One qubit and two modes with transverse coupling

With Pauli matrices X, Y, Z and untruncated oscillators a and b, in units of a's quantum,
H = 0.5Z + a†a + 2b†b + 0.8X(a + a†) + 0.6X(b + b†).
Bound the ground energy E from below, by sums of squares and by constraints on the ground state's moments.

Bounds are rounded outwards (lower ones down, upper ones up). Gaps and percentages come from the printed numbers, unless stated otherwise.

H is real and commutes with Z(−1)^(a†a + b†b). A Ritz state with up to 10 quanta gives E ≤ −1.02506296, which is S ≈ 0.525 below the uncoupled level at −0.500. Dropping the squares A†A with A = 0.8X + a and 2A†A with A = 0.3X + b leaves −0.82 + 0.5Z, so E ≥ −1.3200, a gap of 0.56 S.

Any other squares A†A may be dropped too, if what remains acts on the qubit alone. Letting A combine a, a†, b, b† and qubit operators of the same symmetry gives −1.0944, closing 76% of that gap. Further terms in A, the best pair first:
Za and Za†: −1.0447, 93% closed (in their place, the pair with Zb would reach about −1.0783).
Zb and Zb†: −1.0405, 95% closed.

Pruned and rounded, such a certificate is H = R + Σ Qᵢⱼvᵢ†vⱼ, with Q positive semidefinite and given by its lower triangle:
v = (X, iY, a, a†, b, b†, Za, Za†),
Q = [0.509; −0.279, 0.467; 0.273, −0.019, 0.446; 0.052, −0.07, −0.019, 0.026; 0.552, −0.062, −0.019, 0.003, 1.984; 0.048, −0.062, −0.003, 0.019, 0, 0.016; −0.106, 0.395, 0.029, −0.017, 0.022, −0.023, 0.494; −0.055, 0.08, 0.017, −0.029, 0.023, −0.022, 0.019, 0.034].
Expanding reproduces H's terms with oscillators, for example:
Xa: 0.273 + 0.052 + 0.395 + 0.08 = 0.8
Xb: 0.552 + 0.048 = 0.6
a†a: 0.446 + 0.026 + 0.494 + 0.034 = 1
b†b: 1.984 + 0.016 = 2
iYa: 0.106 − 0.055 + 0.019 − 0.07 = 0
iYb: 0.062 − 0.062 = 0
a²: −0.019 + 0.019 = 0
ab: −0.003 + 0.003 = 0
b†a: −0.019 + 0.019 = 0
Za²: 0.017 − 0.017 = 0
What remains is R = −1.052, so E ≥ −1.052. This short version closes 91% of the first gap.

Allowing every A that is linear in the oscillators is the same as minimizing ⟨H⟩ over moments of degree 2 with all ⟨A†A⟩ ≥ 0, and gives −1.0405. An eigenstate also has ⟨[H, O]⟩ = 0, which that optimum violates. Of the most violated cases, these four gain most, with shares from unrounded bounds:
[H, Xa] = −0.8 − Xa + iYa has the mean 0.052. Imposed alone, it closes 14% of what is left.
[H, iYa] = −0.8Z + Xa − iYa − 1.6(Za² + Za†a) − 1.2(Zab + Zb†a) has the mean 0.053. Imposed alone, it closes 1.3% of what is left.
[H, Xb] = −0.6 − 2Xb + iYb has the mean 0.021. Imposed alone, it closes 1.1% of what is left.
[H, iYb] = −0.6Z + Xb − 2iYb − 1.6(Zab + Za†b) − 1.2(Zb² + Zb†b) has the mean 0.021. Imposed alone, it closes under 1% of what is left.
A ground state has ⟨O†[H, O]⟩ ≥ 0 as well, since O cannot lower its energy. The cases that limit the fourth moments are
O = a²: ⟨1.6Xa†²a + 2a†²a²⟩ ≤ 0.
O = ab: ⟨0.6Xa†b†a + 0.8Xa†b†b + 3a†b†ab⟩ ≤ 0.
O = b²: ⟨1.2Xb†²b + 4b†²b²⟩ ≤ 0.

In the table O runs over the products whose commutator fits the degree, and ⟨Oᵢ†[H, Oⱼ]⟩ is a positive matrix.
constraints | moments | lower bound | gap/S | time
degree 2: squares | 17 | −1.0405 | 0.029 | 10 ms
and [H, O] | 17 | −1.0345 | 0.018 | 10 ms
and O†[H, O] | 17 | −1.0345 | 0.018 | 20 ms
degree 4: squares alone | 75 | −1.0405 | 0.029 | 40 ms
and O†[H, O] for O = a², ab, b² | 75 | −1.02563 | 0.0011 | 40 ms
and [H, O] | 75 | −1.02535 | 5.5e-4 | 40 ms
and O†[H, O] | 75 | −1.02506322* | 5.0e-7 | 90 ms
*Proved, but the solver was too inaccurate to tell whether these constraints give more.
Squares of degree 4 alone gain nothing, as their quartic terms cannot cancel. The solver's residuals are bounded with the ground state's ‖aᵏψ‖ ≤ 0.8ᵏ and ‖bᵏψ‖ ≤ 0.3ᵏ, which follow from taking those powers for O. Maximizing ⟨H⟩ under the last row's constraints gives E ≤ −1.0250629 with no trial state.

With ⟨H⟩ held below the Ritz bound, the sixth row encloses these moments of the equal mixture of ground states:
moment | first row's optimum (uncertified) | proved
⟨Z⟩ | −0.564 | [−0.569, −0.567]
⟨Xa⟩ | −0.622 | [−0.5837, −0.5828]
⟨Xb⟩ | −0.258 | [−0.2481, −0.2479]
⟨a²⟩ | 0.498 | [0.4663, 0.4670]
⟨a†a⟩ | 0.409 | [0.3618, 0.3627]
⟨b†b⟩ | 0.069 | [0.0636, 0.0639]